Frustrating spins 1/2 on a 10-site fragment of the face-centred cubic lattice

All 10 sites have spin s = 1/2. H = Σ J Sᵢ·Sⱼ over 15 bonds:
J = 2 on 1–4, 2–5, 3–4, 4–9, 5–9, 7–8, 8–9
J = 1 on 5–6, 8–10
J = x on 1–3, 4–5, 4–8, 5–8, 6–9, 9–10
As x rises from 0, bound the first point x* at which the ground state's total spin changes.

Bounds are rounded outwards (lower ones down, upper ones up), and the intercepts and slopes of the states' lines are rounded up. Percentages come from the printed bounds.

Write H = A + xB. For x ≤ 0, Lieb–Mattis applies to the sublattices {1,2,3,6,7,9,10} and {4,5,8}, of spins 7×1/2 = 7/2 and 3×1/2 = 3/2, so S = 2. Let E be the lowest energy with S = 2, and F that of the other 5 sectors. Certified diagonalization (<0.1 s) gives, at x = 0:
S | multiplets | energy ≥ | slope ⟨B⟩ ≤
0 | 42 | −5.960 | −0.126
1 | 90 | −6.326 | 0.545
2 | 75 | −6.532 | 1.022
3 | 35 | −3.834 | 1.119
4 | 9 | −0.799 | 1.073
5 | 1 | 3.999 | 1.501

Split B into solvable pieces, with S(…) summing spins:
  0.5 S(4,5,8)² ≥ 0.5×(1/2)×(3/2) = 0.375
  S₉·S(6,10) ≥ −(1/2)×(1 + 1) = −1
  S₁·S₃ ≥ −(1/2)×(1/2 + 1) = −0.75
Subtract the squares' s(s+1) terms, 1.5×0.75 = 1.125. So B ≥ 0.375 − 1 − 0.75 − 1.125 = −2.5. By Weyl, F ≥ −6.326 − 2.5x while E's state at x = 0 gives E ≤ −6.531 + 1.022x, so x* ≥ 0.205/3.522 ≥ 0.0582.

E and F are concave, so they lie above their chords and below their states' lines ⟨A⟩ + x⟨B⟩. The spin holds while one of E's lines is under F's chords, and has changed once one of F's lines is under E's chords. A coarse scan first finds the spin changed at x = 0.5, so start there.
x = 0.5: E ≥ −6.055 with line −6.494 + 0.879x, and F ≥ −6.117 (S = 0) with line −5.872 − 0.488x.
  −6.494 + 0.879x minus F's chord is −0.168 at 0 and 0.0625 at 0.5, so x* ≥ 0.5×0.168/0.2305 ≥ 0.364.
  −5.872 − 0.488x minus E's chord is 0.66 at 0 and −0.061 at 0.5, so x* ≤ 0.5×0.66/0.721 ≤ 0.458.
x = 0.4: E ≥ −6.145 with line −6.508 + 0.911x, and F ≥ −6.131 (S = 1) with line −6.3 + 0.425x.
  [0, 0.4] is safe: at worst, at 0.4, −6.143 < −6.131.
  −6.508 + 0.911x minus F's chord is −0.0126 at 0.4 and 0.0645 at 0.5, so x* ≥ 0.4 + 0.1×0.0126/0.0771 ≥ 0.416.
  −6.3 + 0.425x minus E's chord is 0.015 at 0.4 and −0.0325 at 0.5, so x* ≤ 0.4 + 0.1×0.015/0.0475 ≤ 0.432.
x = 0.44: E ≥ −6.1083 with line −6.5032 + 0.8978x, and F ≥ −6.1139 (S = 1) with line −6.2946 + 0.4109x.
  −6.5032 + 0.8978x minus F's chord is −0.01308 at 0.4 and 0.005732 at 0.44, so x* ≥ 0.4 + 0.04×0.01308/0.018812 ≥ 0.4278.
  −6.2946 + 0.4109x minus E's chord is 0.01476 at 0.4 and −0.005504 at 0.44, so x* ≤ 0.4 + 0.04×0.01476/0.020264 ≤ 0.4292.
x = 0.4285: E ≥ −6.1186 with line −6.5047 + 0.9014x, and F ≥ −6.1186 (S = 1) with line −6.2963 + 0.4148x.
  −6.5032 + 0.8978x minus F's chord is −0.01308 at 0.4 and 0.0001073 at 0.4285, so x* ≥ 0.4 + 0.0285×0.01308/0.0131873 ≥ 0.4282.
  −6.2963 + 0.4148x minus E's chord is 0.0000418 at 0.4285 and −0.005488 at 0.44, so x* ≤ 0.4285 + 0.0115×0.0000418/0.0055298 ≤ 0.4286.

So 0.4282 ≤ x* ≤ 0.4286. The width is 0.093% of the lower end, and Weyl's bound reached 14% of that end. To first order in x, S = 1 would cross at (−6.326 + 6.532)/(1.022 − 0.545) ≈ 0.432. Classical spins start to cant near 0.423. Further diagonalization finds a ground state with S = 1 at x = 0.43; S = 0 at x = 0.5, 1 and 1.5; S = 1 at x = 2, 3, 5 and 10.